The second electron miniband of a GaAs/AlGaAs superlattice with six layers in 22 nm

At zero in-plane momentum, an electron's envelope u(z) has H = −(d/dz) p (d/dz) + V, with p = (38.1/m) meV nm² for a relative mass m. These model layers repeat without end:

layer | material | d (nm) | V (meV) | m
1 | Al0.3Ga0.7As | 2.5 | 250 | 0.092
2 | GaAs | 5 | 0 | 0.067
3 | Al0.1Ga0.9As | 3.5 | 85 | 0.075
4 | Al0.4Ga0.6As | 2 | 330 | 0.1
5 | GaAs | 7 | 0 | 0.067
6 | Al0.1Ga0.9As | 2 | 85 | 0.075

Enclose miniband 2 for all Bloch vectors, in meV.

All bounds are rounded outwards (lower ones down, upper ones up). Widths, gaps and percentages come from the printed bounds.

A free (Neumann) cut lets u jump, so it can only lower the levels. A hard (Dirichlet) one forces u = 0, and can only raise them. Neither leaves any dependence on the Bloch vector. Cutting all six interfaces leaves boxes with levels V + p(jπ/d)², from j = 0 if free and j = 1 if hard. Here p ≈ 414.13, 568.66, 508.00, 381.00, 568.66, 508.00 and pπ²/d² ≈ 653.97, 224.50, 409.29, 940.08, 114.54, 1253.4. Rounded outwards, the free levels start 0, 0, 85 and the hard ones 115, 225, 459.

Cutting through the middles of layers 1 and 4 leaves two wells.

between layers | lowest free levels ≥ | lowest hard levels ≤
1 and 4 | 53.2, 172.0 | 67.7, 228.9
4 and 1 | 39.4, 147.2 | 50.0, 194.2

Sorted, these put miniband 2 in [53.2, 67.7] and miniband 3 above 147.2, which proves a gap between them.

Each level is certified by a count. A layer's solution with end values u and w gives ⟨H − E⟩ = a(u² + w²) − 2buw, where q = √(|E − V|/p), a = pq cot qd and b = pq/sin qd (hyperbolic if E < V). Adding these forms gives an exact Schur complement, a cyclic matrix in which neighbouring interfaces couple by −b (the last by +b if u is antiperiodic). So the levels below E number Σ ⌊qd/π⌋, over layers with E > V, plus that matrix's negative pivots (Wittrick–Williams).

By Floquet theory the bottom of miniband 2 is the second antiperiodic level. At E = 59.7, with p and q unrounded in the later columns:

layer | E − V | q | qd | a | b
1 | −190.3 | 0.6779 | 1.695 | 300.33 | 106.71
2 | 59.7 | 0.3240 | 1.620 | −9.08 | 184.48
3 | −25.3 | 0.2232 | 0.781 | 173.52 | 131.37
4 | −270.3 | 0.8423 | 1.685 | 343.79 | 123.32
5 | 59.7 | 0.3240 | 2.268 | −154.34 | 240.35
6 | −25.3 | 0.2232 | 0.446 | 270.65 | 245.76

From the interface before layer 1, the diagonal is 570.98, 291.25, 164.44, 517.31, 189.45, 116.31 and the corner entry 245.76. These rounded entries have pivots 571, 271, 39.0, 74.8, −13.9, 152, of the same signs as the exact ones, so the count is 0 + 1 = 1 and the bottom is above 59.7.

The top of miniband 2 is the second periodic level. At E = 61.7:

layer | E − V | q | qd | a | b
1 | −188.3 | 0.6743 | 1.686 | 299.11 | 107.17
2 | 61.7 | 0.3294 | 1.647 | −14.30 | 187.86
3 | −23.3 | 0.2142 | 0.750 | 171.36 | 132.39
4 | −268.3 | 0.8392 | 1.678 | 342.81 | 123.69
5 | 61.7 | 0.3294 | 2.306 | −169.31 | 252.49
6 | −23.3 | 0.2142 | 0.428 | 269.35 | 246.40

From the interface before layer 1, the diagonal is 568.46, 284.81, 157.06, 514.17, 173.50, 100.04 and the corner entry −246.40. These rounded entries have pivots 568, 265, 23.7, −226, 241, −5.5, of the same signs as the exact ones, so the count is 0 + 2 = 2 and the top is below 61.7.

Bisecting on the same count gives the levels for each choice of cut:

cut at | bottom ≥ | top ≤ | excess over the last row's width | time
every interface | 0 | 225 | 1.1×10⁴% | –
every barrier | 53.2 | 67.7 | 640% | 0.3 s
middle of layer 1 only | 54.3 | 66.6 | 528% | 91 ms on average
middle of layer 2 only | 50.3 | 149.5 | 4961% | –
middle of layer 3 only | 47.9 | 78.0 | 1436% | –
middle of layer 4 only | 59.24 | 61.82 | 32% | –
middle of layer 5 only | 52.0 | 138.5 | 4313% | –
middle of layer 6 only | 59.29 | 62.76 | 77% | –
no cut | 59.72 | 61.68 | – | 49 ms

The free cut in layer 1 loses about 5.4 at the bottom. Adding γu² just after it and subtracting γu² just before it changes nothing in the uncut crystal, but makes the bound 58.09 at γ = 130, 59.72 at γ = 260 and 48.40 at γ = 530 meV nm. These γ are chosen from the uncut crystal's edge state, as about half, once and twice its p(du/dz)/u ≈ 263 there.

With no cut, the bottom is also at most 59.73 and the top at least 61.67, so the width lies in [1.94, 1.96]. Miniband 1 ends in [44.31, 44.32], so the gap below lies in [15.40, 15.42]. Miniband 3 starts in [156.16, 156.17], so the gap above lies in [94.48, 94.50].